Euler–Rayleigh sums for a confined well in three dimensions

(a) A particle in three dimensions is kept in r < 1, with ψ = 0 at r = 1. It has H = p² − λv, with ħ = 1 and v = 1 + r². Enclose the coupling λ₁ above which it has a negative level. Also bound the next such coupling λ₂ with the same symmetry.
(b) As in (a), with v = 1 + r³.
(c) As in (a), with v = 1 + r⁴.

Bounds are rounded outwards (lower ones down, upper ones up). Gaps and percentages come from the rounded numbers as printed.

(a) The lowest state f is radial. Here ∇²f = f″ + 2f′/r, with weight r². The wall sets f(1) = 0. The regular solution of −∇²f = λvf is Σ(−λ)ᵏfₖ, with f₀ = 1, and each rⁿ in vfₖ puts rⁿ⁺²/((n + 2)(n + 3)) into fₖ₊₁. With cₖ = fₖ(1), Σ(−λ)ᵏcₖ is entire of order ½ and equals Π(1 − λ/λⱼ). Newton's identities give sₖ = Σλⱼ⁻ᵏ, and sₖ^(−1/k) < λ₁ < sₖ₋₁/sₖ.

Order 1:
  f₁ = r²/6 + r⁴/20
  c₁ = 1/6 + 1/20 = 13/60
  s₁ = c₁ = 13/60
so λ₁ ≥ 4.61.

Order 2:
  f₂ = r⁴/120 + 13r⁶/2520 + r⁸/1440
  c₂ = 1/120 + 13/2520 + 1/1440 = 143/10080
  s₂ = c₁s₁ − 2c₂ = 169/3600 − 143/5040 = 13/700
so λ₁ ≥ 7.33 and λ₁ ≤ 11.67.

Order 3:
  f₃ = r⁶/5040 + 17r⁸/90720 + 59r¹⁰/1108800 + r¹²/224640
  c₃ = 1/5040 + 17/90720 + 59/1108800 + 1/224640 = 115061/259459200
  s₃ = c₁s₂ − c₂s₁ + 3c₃ = 169/42000 − 1859/604800 + 115061/86486400 = 30817/13513500
so λ₁ ≥ 7.597 and λ₁ ≤ 8.144.

So 7.597 ≤ λ₁ ≤ 8.144, a gap of 7.2% of λ₁ itself. Numerically (uncertified) λ₁ ≈ 7.6429. On the same scale the lower bounds 4.610, 7.330 and 7.597 miss it by 40%, 4.1% and 0.60%, and the upper bounds 11.670 and 8.144 by 53% and 6.6%.

Removing the first term from s₂, which works best, gives λ₂ ≥ (13/700 − 1/8.144²)^(−1/2) ≥ 16.9, against about 30.1 (uncertified).

(b) Order 1:
  f₁ = r²/6 + r⁵/30
  c₁ = 1/6 + 1/30 = 1/5
  s₁ = c₁ = 1/5
so λ₁ ≥ 5.

Order 2:
  f₂ = r⁴/120 + r⁷/280 + r¹⁰/3300
  c₂ = 1/120 + 1/280 + 1/3300 = 47/3850
  s₂ = c₁s₁ − 2c₂ = 1/25 − 47/1925 = 6/385
so λ₁ ≥ 8.01 and λ₁ ≤ 12.84.

Order 3:
  f₃ = r⁶/5040 + r⁹/7560 + 179r¹²/7207200 + r¹⁵/792000
  c₃ = 1/5040 + 1/7560 + 179/7207200 + 1/792000 = 7013/19656000
  s₃ = c₁s₂ − c₂s₁ + 3c₃ = 6/1925 − 47/19250 + 7013/6552000 = 25163/14414400
so λ₁ ≥ 8.305 and λ₁ ≤ 8.928.

So 8.305 ≤ λ₁ ≤ 8.928, a gap of 7.5% of λ₁ itself. Numerically (uncertified) λ₁ ≈ 8.3584. On the same scale the lower bounds 5.000, 8.010 and 8.305 miss it by 40%, 4.2% and 0.64%, and the upper bounds 12.840 and 8.928 by 54% and 6.8%.

Removing the first term from s₂, which works best, gives λ₂ ≥ (6/385 − 1/8.928²)^(−1/2) ≥ 18.1, against about 32.2 (uncertified).

(c) Order 1:
  f₁ = r²/6 + r⁶/42
  c₁ = 1/6 + 1/42 = 4/21
  s₁ = c₁ = 4/21
so λ₁ ≥ 5.25.

Order 2:
  f₂ = r⁴/120 + r⁸/378 + r¹²/6552
  c₂ = 1/120 + 1/378 + 1/6552 = 547/49140
  s₂ = c₁s₁ − 2c₂ = 16/441 − 547/24570 = 2411/171990
so λ₁ ≥ 8.44 and λ₁ ≤ 13.59.

Order 3:
  f₃ = r⁶/5040 + 83r¹⁰/831600 + 11r¹⁴/825552 + r¹⁸/2240784
  c₃ = 1/5040 + 83/831600 + 11/825552 + 1/2240784 = 28037/89864775
  s₃ = c₁s₂ − c₂s₁ + 3c₃ = 4822/1805895 − 547/257985 + 28037/29954925 = 934672/629053425
so λ₁ ≥ 8.763 and λ₁ ≤ 9.435.

So 8.763 ≤ λ₁ ≤ 9.435, a gap of 7.6% of λ₁ itself. Numerically (uncertified) λ₁ ≈ 8.8217. On the same scale the lower bounds 5.250, 8.440 and 8.763 miss it by 40%, 4.3% and 0.67%, and the upper bounds 13.590 and 9.435 by 54% and 7.0%.

Removing the first term from s₂, which works best, gives λ₂ ≥ (2411/171990 − 1/9.435²)^(−1/2) ≥ 18.9, against about 33.6 (uncertified).